Ground state of 20 particles with the Riesz repulsion 1/r² on a cone

20 identical classical particles lie on the cone z = 0.5ρ, ρ ≤ 1 (ρ is the distance from the z axis). Each of the 190 pairs adds v = 1/r², with r the straight-line distance. Enclose the lowest energy E₀ over all configurations.

Bounds, including the cost of any other n, are rounded outwards (lower ones down, upper ones up) after allowing for numerical error, which can move even a round value. Gaps come from the printed bounds.

The tangent in r² at r = 1.45 gives v ≥ 0.95124 − 0.22622r² (rounded outwards). All points lie in a ball of squared radius 1, so Σ_pairs r² ≤ 400, and E₀ ≥ 90. A regular 20-gon at ρ = 1 has the distances 0.313, 0.618, 0.908, 1.176, 1.414, 1.618, 1.782, 1.902, 1.975, 2. Unrounded, they give v = 10.22, 2.618, 1.213, 0.7236, 0.5000, 0.3820, 0.3149, 0.2764, 0.2563, 0.2500, so E₀ ≤ 332.6.

The best of 600 numerical descents (point group Cs), with its particles grouped by place on the meridian, and with distances and energies from the unrounded positions:
particles | ρ | z | azimuths φ (°) | nearest r | Σv within
1 | 0 | 0 | – | 0.583 | 0
5 | 0.522 | 0.261 | 11 83 154 226 298 | 0.54 to 0.55 | 18.384
14 | 1 | 0.5 | 0 26 52 77 103 129 154 180 206 232 257 283 309 334 | 0.44 to 0.45 | 113.768
Pairs between rows add 14.707 (1 with 2), 11.200 (1 with 3), 84.920 (2 with 3). The total, verified and rounded up, gives E₀ ≤ 242.979.

Let K(x, x′) = Σ_m K_m(s, s′) cos m(φ − φ′), s being the place on the meridian. If each K_m is a positive semidefinite form in a few functions of s, then Σ_ij K, with i = j included, is a sum of squares. Subtracting it and sharing the one-body terms among the pairs gives E₀ ≥ 190 min [v − 2K(x, x′) + W(x) + W(x′)] with W = −K(x, x)/19. With functions adapted to the trial configuration above, a semidefinite program picks K at sampled positions, and the minimum is then bounded rigorously on small cells that cover all positions. Its dual, the relaxed optimum, is a pair distribution that no configuration need have. The table gives its (uncertified) particle count and mean z in zones cut midway between the rows above. Gaps are relative to 20a|v′(a)| = 205, with a = 0.442 the median nearest distance.
functions for m = 0, 1, … | relaxed optimum | lower bound | gap | seconds
4 2 1 1 | 1 at ≈0, 0.05 at 0.26, 18.95 at 0.5 | 159.7 | 41% | 5.1
4 3 2 2 1 1 1 | 0.48 at 0.01, 3.18 at 0.21, 16.34 at 0.5 | 218.5 | 12% | 6.6
6 4 4 3 3 2 2 1 1 1 | 1 at ≈0, 4.44 at 0.25, 14.56 at 0.5 | 239.35 | 1.8% | 9.4
8 6 6 5 4 4 4 3 3 2 2 1 1 1 1 | 1 at ≈0, 5 at 0.26, 14 at 0.5 | 242.857 | 0.060% | 9.8
11 9 8 7 7 6 6 5 5 4 4 3 3 3 2 2 2 1 1 1 1 | 1 at ≈0, 5 at 0.26, 14 at 0.5 | 242.877 | 0.050% | 11

A harmonic costs nothing on a thin ring where its own sum vanishes. On the trial's largest row, the unrounded angles give Σ_ij cos m(φ − φ′) = 2×10⁻⁶, 0, 5×10⁻⁹, 9×10⁻⁵, 0.01, 1×10⁻⁷, 0, 6×10⁻⁷, 0.04, 0.0004, 4×10⁻⁸, 0, 0.0004, 195.8 for m = 1 to 14. Most of the best kernel's gap of 0.102 is lost in passing from sampled positions to whole cells.

The number n of particles with z < 0.125 is 1 in the trial and 1 in the best kernel's relaxed optimum. Once n is fixed, pairs with two, one or no particles there can have separate minima. For n = 1 a new kernel gives 19 × 1.334723 + 171 × 1.272057 ≥ 242.881. One more kernel is made for n = 0 and one for n = 2 to 20 together (58 s in all), and each n takes the best bound from any kernel, the earlier ones included:
n | E, at least
0 | 246.677
1 | 242.881
2 | 247.276
3 | 251.540
4 to 20 | 255.559
Every ground state thus has n = 1, and any other n costs at least 3.6 more. In all, 242.881 ≤ E₀ ≤ 242.979, a gap of 0.048% against the tangent's 75%.